Exactly solvable pieces for the mixed-spin (1/2, 5/2) Heisenberg model on the Cairo pentagonal lattice, J = (1, 1/2)

Spins 1/2 (A sites) and 5/2 (B sites) sit on the infinite Cairo pentagonal lattice (the dual of the tiling 3².4.3.4). Its 2D cell has six sites (A1, A2, B1 to B4), and B2(0,−1) is B2 shifted by (0,−1) cells. Each cell's ten bonds form two symmetry classes:
class 1, J₁ = 1: A1–B1, A1–B2(0,−1), A1–B3, A1–B4, A2–B1(1,0), A2–B2, A2–B3, A2–B4(1,1) (making a connected net)
class 2, J₂ = 1/2: B1–B2, B3–B4(1,0) (making dimers)
H = Σ J Sᵢ·Sⱼ counts each bond once, with ħ = 1. Bound the ground-state energy per site, e.

Decimal bounds are rounded outwards (lower ones down, upper ones up). Gaps and percentages come from the printed numbers.

Let cₖ be the mean of ⟨S·S⟩ over class k. The classes have 4/3 and 1/3 bonds per site, so e = (4/3)c₁ + (1/6)c₂. An operator inequality on a small piece, averaged over its symmetry copies, constrains c₁ and c₂ in any state. Minimizing e under such constraints gives a lower bound. A piece's sites are numbered as listed, and a sum of spins shares its letter with its quantum number.

Single bonds allow −7/4 ≤ c₁ ≤ 5/4 for spins 1/2 and 5/2 and −35/4 ≤ c₂ ≤ 25/4 for spins 5/2 and 5/2, so e ≥ −91/24, with the optimum c = (−7/4, −35/4).

Stars.
(a) On the three-arm star {B1, A1, A2(−1,0), B2}, K = S₂+S₃+S₄ and T = S₁+K give S₁·K = (1/2)T(T+1) − (1/2)K(K+1) − 35/8, with minimum −45/4 at (K, T) = (7/2, 1) (next −37/4 at (7/2, 2), then −35/4 at (5/2, 0)). Its bonds 1–2, 1–3 (class 1) and 1–4 (class 2) give 2c₁ + c₂ ≥ −45/4, which the last optimum's −49/4 violates.
(b) On the four-arm star {A1, B1, B3, B4, B2(0,−1)}, K = S₂+S₃+S₄+S₅ and T = S₁+K give S₁·K = (1/2)T(T+1) − (1/2)K(K+1) − 3/8, with minimum −11/2 at (K, T) = (10, 19/2) (next −5 at (9, 17/2), then −9/2 at (8, 15/2)). Its four bonds of class 1 give 4c₁ ≥ −11/2, which the last optimum's −7 violates.
By (a) and (b), e = (1/6)(2c₁ + c₂) + (1/4)(4c₁) ≥ −15/8 − 11/8 = −13/4, now at c = (−11/8, −17/2).

Trial states give upper bounds.
Point the spins in a plane, with A1 at 0°, A2 at 90°, B1 at 135°, B2 at 315°, B3 at 225°, B4 at 225°, and turn them by 180° and 180° per cell along the two axes. Then c₁ = (5/4)cos 135° and c₂ = (25/4)cos 180°, so e ≤ −2.2201.
Put B2, B3 and B4 down and A1, A2 and B1 up, reversing with each step along the first axis. Then 6 of 8 and 2 of 2 bonds are antiparallel, so c = (−5/8, −25/4) and e ≤ −15/8 = −1.875.
On each antiparallel bond, with i up and j down, now apply exp(−2iθ SˣᵢSʸⱼ), and write s = sin θ, u = cos θ. These gates commute, and a partner of spin S shortens a site's mean spin by u^(2S). Summing 2S over a site's partners gives m = 15 (A1, A2), 6 (B1, B4) and 7 (B2, B3). With g = uᵐ⁻¹, a gated bond's ⟨S·S⟩ is multiplied by gᵢgⱼ + s(gᵢ + gⱼ), and any other's by u^(2S) for each partner that its ends don't share:
  c₁ = −(5/16)u¹⁹ − (5/8)u²⁰ + (5/16)u²¹ − (5/16)su⁵ − (5/8)su⁶ − (15/16)su¹⁴
  c₂ = −(25/4)u¹¹ − (25/4)su⁵ − (25/4)su⁶
At s = 0.15, c ≈ (−0.7552, −7.2760) and e ≤ −2.2196.

Each row keeps the pieces above it, except in the last column. Gaps run from the exact fractions above to the −2.2201 of the coplanar state, relative to its magnitude.
pieces added | inequalities kept for these pieces (the strongest for each left side) | e ≥ | gap | e ≥ from these and single bonds
single bonds | 4 | −3.7917 | 71% | −3.7917
stars | 3 | −3.2500 | 46% | −3.2500
Of the inequalities kept in all rows together, one isn't printed above, as no bound in the table needs it.

So −3.2500 ≤ e ≤ −2.2201. The coplanar state, with c ≈ (−0.88388, −6.25), leaves slack 3.2322 in (a) and 1.9645 in (b). Multiplied by 1/6 and 1/4, that is 52% and 48% of the gap of 1.0299. With e ≤ −2.2201, the inequalities above force −1.375 ≤ c₁ ≤ −0.571; c₂ ≤ −2.320.